Raising a 2-RDM bound without knowing the answer: 5 electrons in 6 orbitals of SiN at 3.15 Å

SiN, with its nuclei 3.15 Å apart along z. We keep 5 electrons in 6 localized ROHF/cc-pVDZ orbitals of the doublet, and freeze the other 16. Filled in the mean field: 1 = πx(Si–N), 2 = πy(Si–N). Half filled: 3 = pz(N). Empty: 4 = πx*(Si–N), 5 = πy*(Si–N), 6 = pz(Si).

H = Σ h_pq E_pq + ½ Σ (pq|rs)(E_pq E_rs − δ_qr E_ps), where E_pq = a_p†a_q + b_p†b_q, and a and b annihilate up and down electrons. Our bounds are for this finite model, defined by these rounded integrals, with h_pq = h_qp, (pq|rs) = (qp|rs) = (rs|pq) and all others zero. All energies are in millihartree.
h11 = −1638, h22 = −1638, h33 = −2088, h44 = −1495, h55 = −1495, h66 = −1154, h14 = 493, h25 = 493, h36 = −127
(11|11) = 353, (11|22) = 325, (11|33) = 413, (11|44) = 332, (11|55) = 306, (11|66) = 243, (22|22) = 353, (22|33) = 413, (22|44) = 306, (22|55) = 332, (22|66) = 243, (33|33) = 667, (33|44) = 357, (33|55) = 357, (33|66) = 210, (44|44) = 334, (44|55) = 306, (44|66) = 276, (55|55) = 334, (55|66) = 276, (66|66) = 370
(12|12) = 14, (13|13) = 20, (14|14) = 170, (15|15) = 13, (16|16) = 10, (23|23) = 20, (24|24) = 13, (25|25) = 170, (26|26) = 10, (34|34) = 15, (35|35) = 15, (36|36) = 20, (45|45) = 14, (46|46) = 13, (56|56) = 13
(11|14) = −105, (11|25) = −94, (11|36) = 32, (22|14) = −94, (22|25) = −105, (22|36) = 32, (33|14) = −213, (33|25) = −213, (33|36) = 83, (44|14) = −50, (44|25) = −47, (44|36) = 19, (55|14) = −47, (55|25) = −50, (55|36) = 19, (66|14) = 62, (66|25) = 62, (66|36) = −23
(12|15) = −6, (12|24) = −6, (12|45) = 13, (13|16) = 1, (13|34) = −16, (13|46) = −5, (14|25) = 145, (14|36) = −47, (15|24) = 13, (15|45) = −1, (16|34) = −4, (16|46) = 9, (23|26) = 1, (23|35) = −16, (23|56) = −5, (24|45) = −1, (25|36) = −47, (26|35) = −4, (26|56) = 9, (34|46) = 1, (35|56) = 1

We want a good lower bound on the energy E of the lowest doublet, and will compare with a trial state only at the end. The variational 2-RDM (two-electron reduced density matrix) lower bound, or bootstrap, is a semidefinite program. Its unknowns are the one- and two-body moments (expectation values), and it minimizes ⟨H⟩ under conditions that the true state meets. The moments that it finds, the minimizer, need not be those of any state. They can be taken real, and averaged over spin rotations and the changes of orbitals' signs that leave H unchanged. For an open shell, averaging over rotations makes the program smaller but the bound weaker. We start with the sum rules ⟨N⟩ = 5, ⟨E_pq N⟩ = 5⟨E_pq⟩ and ⟨S²⟩ = ¾, and with ⟨O†O⟩ ≥ 0 for every O that removes two electrons (the P condition), adds two (Q) or moves one (G). At each step we try further conditions, going on to larger ones, up to a limit, if none gains much. We shortlist them by their results, and from that list keep the cheapest that gains at least three quarters as much as the best.

For orbital 1, say, α1 = a1†a1, β1 = b1†b1, α1′ = 1 − α1, n1 = E11, m1 = 2 − n1, q1 = n1 − 1, S1 is its spin, and s1 and d1 project on single and double occupation. Numbers are computed in floating point unless they are called proved. Proved bounds are rounded outwards. Unproved energies and gains can be off by 1 in their last digit, as we round them so that they add up. Working uses the printed numbers, an expectation value given without working uses the unrounded moments, and a 0 may be a small number rounded.

Step 1. P, Q and G give −5391.905. We show a few of the moments, rounded, in units of 10⁻⁴.
moment | meaning | minimizer
n6 | electrons in pz(Si) | 7002
n4 | electrons in πx*(Si–N) | 5889
n5 | electrons in πy*(Si–N) | 5889
q1n4 | excess electrons in πx(Si–N) times electrons in πx*(Si–N) | −3881
q2n5 | excess electrons in πy(Si–N) times electrons in πy*(Si–N) | −3881
q1q2 | excess electrons in πx(Si–N) times excess electrons in πy(Si–N) | −3804
S3·S6 | spin correlation of pz(N) and pz(Si) | −4465
S1·S2 | spin correlation of πx(Si–N) and πy(Si–N) | −1011
S4·S6 | spin correlation of πx*(Si–N) and pz(Si) | −956
E12E54 | electrons from πy(Si–N) to πx(Si–N) and from πx*(Si–N) to πy*(Si–N) | −5621
E63 | an electron from pz(N) to pz(Si) | −3546
E13E64 | electrons from pz(N) to πx(Si–N) and from πx*(Si–N) to pz(Si) | 3128

Erdahl's T1 condition is ⟨O†O + OO†⟩ ≥ 0 for any sum O of products of three annihilators. The three-body terms cancel. T2 is like T1, but for products of a creator followed by two annihilators. The negative eigenvalues of the whole T1 matrix, over spin orbitals, add up to −8373 in those units, with most weight on products of the orbitals 123 (11%), 112 (6%), 122 (6%) and 136 (5%). Those of T2 add up to −45324, led by 6†36 (6%), 6†12 (3%), 4†12 (3%) and 5†12 (3%).

To find the numbered tests, we scan thousands of simple inequalities at the minimizer, and pick a few that it breaks, favouring short ones with a large estimated gain.

(1) While pz(Si) holds one electron, the other orbitals have spin 0 or 1, to make ½ in all. Then S6·S = ½(S² + S6² − (S − S6)²) is ¾ or −¼. So S6·S ≥ −¼ s6.
⟨S6·S⟩ = ⟨¾ s6 + S1·S6 + S2·S6 + S3·S6 + S4·S6 + S5·S6⟩ = ¾(6607) + (−785) + (−785) + (−4465) + (−956) + (−956) ≈ −2992
⟨¼ s6 + S6·S⟩ = ¼(6607) + (−2992) ≈ −1340, which is impossible.

(2) X = q3 + n6, the electrons in pz(N) and pz(Si) less 1, takes integer values, so X² ≥ X.
⟨X⟩ = ⟨q3 + n6⟩ = 2031 + 7002 = 9033
⟨X²⟩ = ⟨1 + n6 − s3 + 2 d6 + 2 q3n6⟩ = 10000 + 7002 − 7639 + 2(197) + 2(−570) = 8617
⟨½X(X − 1)⟩ = ½(8617) − ½(9033) = −208, which is impossible.

T2′ extends T2 by letting each of its two squares add its own single annihilators, on any of the same orbitals, to O. Braces limit O to some orbitals. Three sets in braces give the orbitals for each of O's three factors. Doublet or quartet limits O to that spin. We can ask that a few orbitals have a positive reduced density matrix, with only the electron numbers and spins that the other orbitals can complete. Its higher moments are new unknowns, shared with any other condition on those orbitals.
A condition's cost is its number of Lagrange multipliers: one for an equation or inequality, and r(r + 1)/2 for each spin block with r rows, which makes 2034 for P, Q and G. Its least eigenvalue is that of its matrix at the current minimizer, in the moments' units, with a row for each distinct product of operators. Its gain is the rise in the bound when we add it and solve again. A density matrix has a row for each allowed state. Higher moments are chosen to make the least eigenvalue as large as possible, even where kept conditions share them.
To search for good orbitals for a type of condition, we estimate the gains of many choices, solve with up to three of the most promising, and list the best. Other candidates may just take the orbitals of a numbered test. In all we solve with 17 conditions, and list 8.
condition | cost | least eigenvalue | gain
(1) alone | 1 | – | 0.190
density matrix of {1,4} | 15 | −20 | 0.033
(2) for every choice of orbitals | 15 | – | 0.242
density matrix of {3,6} | 15 | −31 | 0.253
T1 on {3,5,6} | 37 | −205 | 0.370
T2 on {1,2} | 39 | 1784 | 0.000
quartet T2 on {3,5,6}†{2,6}{3,6} | 45 | −171 | 0.073
T2′ on {1,2} | 81 | 304 | 0.000
We keep T1 on {3,5,6}, and the bound rises to −5391.535.

Step 2. From here on we mostly pick moments that have changed a lot, or that a test below depends on.
moment | meaning | last minimizer | minimizer
s1 | πx(Si–N) singly occupied | 4915 | 5125
q3n4 | excess electrons in pz(N) times electrons in πx*(Si–N) | 1688 | 1364
S2·S3 | spin correlation of πy(Si–N) and pz(N) | 539 | 272
S3·S5 | spin correlation of pz(N) and πy*(Si–N) | 551 | 242
E12E54 | electrons from πy(Si–N) to πx(Si–N) and from πx*(Si–N) to πy*(Si–N) | −5621 | −5411

The negative eigenvalues of T1 add up to −8413, led by 123 (10%), 112 (8%), 346 (8%) and 122 (6%). Those of T2 add up to −43565, led by 6†36 (6%), 6†12 (3%), 4†12 (3%) and 3†36 (3%).

(3) X = α1 + β1 + α2 + β2 + α4 + α5 − 2 takes integer values, so X(X − 1) ≥ 0.
⟨½X(X − 1)⟩ = ⟨3 − 2 α1 − 2 β1 − 2 α2 − 2 β2 − 2 α4 − 2 α5 + α1β1 + α1α2 + β1α2 + α1β2 + β1β2 + α1α4 + β1α4 + α1α5 + β1α5 + α2β2 + α2α4 + β2α4 + α2α5 + β2α5 + α4α5⟩ = 30000 − 2(4838) − 2(4838) − 2(4707) − 2(4707) − 2(3000) − 2(2875) + 2276 + 1022 + 1600 + 1600 + 1022 + 736 + 402 + 1581 + 2114 + 2347 + 1707 + 2286 + 558 + 301 + 110 = −268, which is impossible.

(4) This tests the amplitude for moving two electrons from pz(N) and πx*(Si–N) to πx(Si–N) and pz(Si) with the T1 operators u = b1a3a6, v = a3b3a4 and w = a1b3a6, writing (u,v) for ⟨u†v + vu†⟩.
(u,u) = ⟨β1α3α6 + β1′α3′α6′⟩ = ⟨1 − β1 − α3 − α6 + β1α3 + β1α6 + α3α6⟩ = 10000 − 4838 − 6013 − 3567 + 2656 + 2179 + 211 = 628
(v,v) = ⟨α3β3α4 + α3′β3′α4′⟩ = ⟨1 − α3 − β3 − α4 + α3β3 + α3α4 + β3α4⟩ = 10000 − 6013 − 6013 − 3000 + 2216 + 2054 + 1628 = 872
(w,w) = ⟨α1β3α6 + α1′β3′α6′⟩ = ⟨1 − α1 − β3 − α6 + α1β3 + α1α6 + β3α6⟩ = 10000 − 4838 − 6013 − 3567 + 2656 + 1777 + 3172 = 3187
(u,v) = ⟨−a6†b1†b3a4⟩ = −805
(u,w) = ⟨−a1†b3†b1a3⟩ = 356
(v,w) = ⟨a1†a6†a4a3⟩ = 806
For O = 3u + 3v − w, (O,O) = 9(628) + 9(872) + 3187 + 18(−805) − 6(356) − 6(806) = −4775, which is impossible.

We solve with 17 conditions, and list 8.
condition | cost | least eigenvalue | gain
(3) alone | 1 | – | 0.054
(4) with any coefficients | 6 | −252 | 0.224
density matrix of {3,6} | 15 | 0.69 | 0.000
quartet T2 on {4,6}†{1,4,6}{3,4,6} | 78 | −93 | 0.020
T2′ on {1,2} | 81 | 289 | 0.000
density matrix of {3,4,6} | 104 | −34 | 0.710
T1 on {1,3,4,6} | 220 | −575 | 1.484
T2 on {1,4,6} | 423 | −207 | 0.174
The last addition has cut the gain of the density matrix of {3,6} from 0.253 to 0.000. We keep T1 on {1,3,4,6}, and the bound rises to −5390.051.

Step 3.
moment | meaning | last minimizer | minimizer
q2 | excess electrons in πy(Si–N) | −586 | −65
q3n5 | excess electrons in pz(N) times electrons in πy*(Si–N) | 1672 | 1436
S1·S6 | spin correlation of πx(Si–N) and pz(Si) | −604 | −1330
S2·S4 | spin correlation of πy(Si–N) and πx*(Si–N) | −869 | −313
E41E52 | electrons from πx(Si–N) to πx*(Si–N) and from πy(Si–N) to πy*(Si–N) | −377 | −1361

The negative eigenvalues of T1 add up to −4750, led by 236 (10%), 235 (9%), 112 (8%) and 122 (7%). Those of T2 add up to −29794, led by 6†36 (10%), 6†46 (5%), 6†16 (4%) and 6†26 (3%).

(5) This tests the amplitude for moving two electrons from pz(N) and πy*(Si–N) to πy(Si–N) and pz(Si) with the T1 operators u = b2a3a6, v = a3b3a5, w = a2b3a6 and x = a3b5a6.
(u,u) = ⟨β2α3α6 + β2′α3′α6′⟩ = ⟨1 − β2 − α3 − α6 + β2α3 + β2α6 + α3α6⟩ = 534
(v,v) = ⟨α3β3α5 + α3′β3′α5′⟩ = ⟨1 − α3 − β3 − α5 + α3β3 + α3α5 + β3α5⟩ = 856
(w,w) = ⟨α2β3α6 + α2′β3′α6′⟩ = ⟨1 − α2 − β3 − α6 + α2β3 + α2α6 + β3α6⟩ = 3033
(x,x) = ⟨α3β5α6 + α3′β5′α6′⟩ = ⟨1 − α3 − β5 − α6 + α3β5 + α3α6 + β5α6⟩ = 744
(u,v) = ⟨−a6†b2†b3a5⟩ = −738
(u,w) = ⟨−a2†b3†b2a3⟩ = 179
(u,x) = ⟨b5†b2 − b5†b2α3 − b5†b2α6⟩ = −84
(v,w) = ⟨a2†a6†a5a3⟩ = 746
(v,x) = ⟨a6†b5†b3a5⟩ = 134
(w,x) = ⟨a3†b5†b3a2⟩ = 1042
For O = 2u + 2v − w + x, (O,O) = 4(534) + 4(856) + 3033 + 744 + 8(−738) − 4(179) + 4(−84) − 4(746) + 4(134) − 2(1042) = −2151, which is impossible.

We solve with 16 conditions, and list 8.
condition | cost | least eigenvalue | gain
(5) alone | 1 | – | 0.166
T1 on {2,3}{3,5}{5,6} | 88 | −343 | 0.588
density matrix of {3,4,6} | 104 | −12 | 0.319
quartet T2 on {1,4,6}†{1,4,6}{3,4,6} | 171 | −512 | 0.318
T1 on {2,3,5,6} | 220 | −359 | 1.432
T2 on {1,2,4} | 423 | −284 | 0.056
T2′ on {1,2,4} | 606 | −358 | 0.168
density matrix of {3,4,5,6} | 846 | −9.8 | 2.216
We keep the density matrix of {3,4,5,6}, and the bound rises to −5387.835.

Step 4.
moment | meaning | last minimizer | minimizer
q2n6 | excess electrons in πy(Si–N) times electrons in pz(Si) | 76 | −444
S3·S5 | spin correlation of pz(N) and πy*(Si–N) | 432 | 30
S5·S6 | spin correlation of πy*(Si–N) and pz(Si) | −833 | −356
E52 | an electron from πy(Si–N) to πy*(Si–N) | −2030 | −2218
E32E53 | electrons from πy(Si–N) to pz(N) and from pz(N) to πy*(Si–N) | 4208 | 4807

The negative eigenvalues of T1 add up to −4101, led by 236 (14%), 235 (8%), 356 (7%) and 225 (6%). Those of T2 add up to −20328, led by 6†36 (7%), 5†25 (3%), 6†16 (3%) and 6†46 (3%).

(6) This tests the amplitude for moving an electron from πy(Si–N) to πy*(Si–N) with the T1 operators u = b2a3a6, v = a3b5a6, w = a2b3a6 and x = b3a5a6.
(u,u) = ⟨β2α3α6 + β2′α3′α6′⟩ = ⟨1 − β2 − α3 − α6 + β2α3 + β2α6 + α3α6⟩ = 486
(v,v) = ⟨α3β5α6 + α3′β5′α6′⟩ = ⟨1 − α3 − β5 − α6 + α3β5 + α3α6 + β5α6⟩ = 714
(w,w) = ⟨α2β3α6 + α2′β3′α6′⟩ = ⟨1 − α2 − β3 − α6 + α2β3 + α2α6 + β3α6⟩ = 3155
(x,x) = ⟨β3α5α6 + β3′α5′α6′⟩ = ⟨1 − β3 − α5 − α6 + β3α5 + β3α6 + α5α6⟩ = 3315
(u,v) = ⟨b5†b2 − b5†b2α3 − b5†b2α6⟩ = −265
(u,w) = ⟨−a2†b3†b2a3⟩ = 36
(u,x) = ⟨a5†b3†b2a3⟩ = 1228
(v,w) = ⟨a3†b5†b3a2⟩ = 1228
(v,x) = ⟨−a3†b5†b3a5⟩ = 20
(w,x) = ⟨a5†a2 − a5†a2β3 − a5†a2α6⟩ = −1021
For O = 4u + 3v − 2w − 2x, (O,O) = 16(486) + 9(714) + 4(3155) + 4(3315) + 24(−265) − 16(36) − 16(1228) − 12(1228) − 12(20) + 8(−1021) = −9646, which is impossible.

We solve with 17 conditions, and list 8.
condition | cost | least eigenvalue | gain
(6) with any coefficients | 10 | −305 | 0.294
T2′ on {1,2} | 81 | 708 | 0.000
T1 on {2,3,5,6} | 220 | −477 | 1.829
density matrices of all pairs | 225 | −0.93 | 0.001
quartet T2 on {3,5,6}†{1,4}{3,4,5,6} | 231 | −282 | 0.096
T2 on {1,4,6} | 423 | −17 | 0.012
density matrix of {2,3,5,6} | 846 | −15 | 2.510
T1 on {1,2,3,5,6} | 875 | −477 | 1.870
The last addition has raised the gain of T1 on {2,3,5,6} from 1.432 to 1.829. We keep the density matrix of {2,3,5,6}, and the bound rises to −5385.325.

Step 5.
moment | meaning | last minimizer | minimizer
s2 | πy(Si–N) singly occupied | 4144 | 4778
S2·S6 | spin correlation of πy(Si–N) and pz(Si) | −255 | −1494
S5·S6 | spin correlation of πy*(Si–N) and pz(Si) | −356 | −1045
E52m2 | an electron from πy(Si–N) to πy*(Si–N), times holes in πy(Si–N) | −2550 | −2966
E41E52 | electrons from πx(Si–N) to πx*(Si–N) and from πy(Si–N) to πy*(Si–N) | −1082 | −1934

The negative eigenvalues of T1 add up to −2562, led by 114 (13%), 225 (12%), 124 (9%) and 125 (7%). Those of T2 add up to −11446, led by 6†36 (6%), 4†25 (4%), 5†14 (3%) and 5†25 (3%).

(7) This tests the amplitude for moving an electron from πy(Si–N) to πy*(Si–N) with the T1 operators u = a2b2a5, v = a2a5b5, w = a2a4b4 and x = a4b4a5.
(u,u) = ⟨α2β2α5 + α2′β2′α5′⟩ = ⟨1 − α2 − β2 − α5 + α2β2 + α2α5 + β2α5⟩ = 1053
(v,v) = ⟨α2α5β5 + α2′α5′β5′⟩ = ⟨1 − α2 − α5 − β5 + α2α5 + α2β5 + α5β5⟩ = 1828
(w,w) = ⟨α2α4β4 + α2′α4′β4′⟩ = ⟨1 − α2 − α4 − β4 + α2α4 + α2β4 + α4β4⟩ = 3241
(x,x) = ⟨α4β4α5 + α4′β4′α5′⟩ = ⟨1 − α4 − β4 − α5 + α4β4 + α4α5 + β4α5⟩ = 4074
(u,v) = ⟨b5†b2 − b5†b2α2 − b5†b2α5⟩ = −1376
(u,w) = ⟨−a4†b4†b2a5⟩ = 47
(u,x) = ⟨a4†b4†b2a2⟩ = −731
(v,w) = ⟨a5†b5†b4a4⟩ = 519
(v,x) = ⟨−a4†b4†b5a2⟩ = 47
(w,x) = ⟨−a5†a2 + a5†a2α4 + a5†a2β4⟩ = 331
For O = 8u + 6v − w + x, (O,O) = 64(1053) + 36(1828) + 3241 + 4074 + 96(−1376) − 16(47) + 16(−731) − 12(519) + 12(47) − 2(331) = −10355, which is impossible.

We solve with 21 conditions, and list 12.
condition | cost | least eigenvalue | gain
(7) for every choice of orbitals | 120 | – | 0.063
density matrices of {1,2,4}, {1,2,5}, {1,4,5} and {2,4,5} | 416 | −30 | 0.366
T2 on {2,4,5} | 423 | −140 | 0.033
T2′ on {1,2,5} | 606 | −286 | 0.071
density matrix of {1,3,4,6} | 846 | −4.1 | 1.310
T1 on {1,2,3,4,5} | 875 | −332 | 0.474
T2 on {2,4,5}†{1,2,4}{1,2,4,5} | 1206 | −258 | 0.158
quartet T2 on {1,2,4,5,6}†{1,3,5,6}{2,3,5,6} | 1275 | −85 | 0.007
all of T1 | 2695 | −332 | 0.533
T2′ on {1,2,4,5} | 2928 | −556 | 0.491
quartet T2 | 4095 | −204 | 0.098
T2 on {1,2,3,4,5} | 9150 | −443 | 0.364
We keep the density matrix of {1,3,4,6}, and the bound rises to −5384.015.

Step 6.
moment | meaning | last minimizer | minimizer
q1 | excess electrons in πx(Si–N) | 282 | −258
q2 | excess electrons in πy(Si–N) | −985 | −258
q1n4 | excess electrons in πx(Si–N) times electrons in πx*(Si–N) | −3766 | −4063
E41m1 | an electron from πx(Si–N) to πx*(Si–N), times holes in πx(Si–N) | −2019 | −2335
E41E52 | electrons from πx(Si–N) to πx*(Si–N) and from πy(Si–N) to πy*(Si–N) | −1934 | −2415

The negative eigenvalues of T1 add up to −2609, led by 124 (14%), 125 (14%), 114 (10%) and 225 (10%). Those of T2 add up to −10991, led by 4†25 (5%), 5†14 (5%), 4†14 (4%) and 5†25 (4%).

(8) This tests the amplitude for moving an electron from πx(Si–N) to πx*(Si–N) with the T1 operators u = a1b1a4, v = a1a4b4, w = a1a2b2 and x = a2b2a4.
(u,u) = ⟨α1β1α4 + α1′β1′α4′⟩ = ⟨1 − α1 − β1 − α4 + α1β1 + α1α4 + β1α4⟩ = 855
(v,v) = ⟨α1α4β4 + α1′α4′β4′⟩ = ⟨1 − α1 − α4 − β4 + α1α4 + α1β4 + α4β4⟩ = 1474
(w,w) = ⟨α1α2β2 + α1′α2′β2′⟩ = ⟨1 − α1 − α2 − β2 + α1α2 + α1β2 + α2β2⟩ = 2268
(x,x) = ⟨α2β2α4 + α2′β2′α4′⟩ = ⟨1 − α2 − β2 − α4 + α2β2 + α2α4 + β2α4⟩ = 2541
(u,v) = ⟨b4†b1 − b4†b1α1 − b4†b1α4⟩ = −1093
(u,w) = ⟨−a4†b1†b2a2⟩ = −137
(u,x) = ⟨a2†b2†b1a1⟩ = 874
(v,w) = ⟨a4†b4†b2a2⟩ = −633
(v,x) = ⟨−a1†b4†b2a2⟩ = −137
(w,x) = ⟨−a4†a1 + a4†a1α2 + a4†a1β2⟩ = −174
For O = 5u + 4v + w − x, (O,O) = 25(855) + 16(1474) + 2268 + 2541 + 40(−1093) + 10(−137) − 10(874) + 8(−633) − 8(−137) − 2(−174) = −7682, which is impossible.

We solve with 8 conditions, and list 5.
condition | cost | least eigenvalue | gain
(8) for every choice of orbitals | 120 | – | 0.038
density matrix of {1,2,4,5} | 846 | −19 | 1.512
all of T1 | 2695 | −318 | 0.875
T2′ on {1,2,4,5} | 2928 | −595 | 0.894
quartet T2 | 4095 | −96 | 0.090
The last addition has raised the gain of all of T1 from 0.533 to 0.875. We keep the density matrix of {1,2,4,5}, and the bound rises to −5382.503.

We stop here, at our limit of six steps.

How much is still missing? The bound has risen by 9.402, while the sum of T2's negative eigenvalues, in units of 10⁻³, has gone from −4532 to −153. But that sum can't see what T2 itself misses, so a small one doesn't mean a small gap. To know, we need an upper bound.
A configuration lists the number of electrons in each orbital. The upper bound comes from a trial state, here an equal mixture of the two degenerate lowest doublet eigenvectors, at −5380.646. Its main configurations, with their weights rounded down, are 211001 10.4%, 121001 10.4%, 111101 8.3%, 111011 8.3%, 011201 6.6%, 101021 6.6%. So the gap was 11.259 and is now 1.857, with 84% of it closed.

These six additions cost 3641. Leaving out each addition in turn would lose 0.000, 0.000, 0.456, 3.697, 1.820 and 1.512. So T1 on {1,3,4,6}, for one, could now be dropped. For comparison, P, Q and G would leave 7.087 with all of T1 at a cost of 2695, or 2.240 with all of T2′ at a cost of 30201.

For the member of the multiplet with Sz = S, which S₊ annihilates, instead of the average over rotations, P, Q and G alone would cost 5772 and leave an energy gap of 8.367.

For the conditions that we kept, the Lagrange multipliers write H as a constant plus terms with nonnegative expectation values (a sum-of-squares certificate, too long to print). Rounding them and the trial state, checking in exact arithmetic and rounding the result outwards proves −5382.504 ≤ E ≤ −5380.646.
Evaluating the certificate in the trial state shows where the remaining gap is, rounded so as to add up: 0.010 in P, 0.024 in Q, 0.297 in G, 0.810 in the density matrix of {3,4,5,6}, 0.251 in the density matrix of {2,3,5,6}, 0.251 in the density matrix of {1,3,4,6} and 0.214 in the density matrix of {1,2,4,5}. The other conditions have under 0.001 each.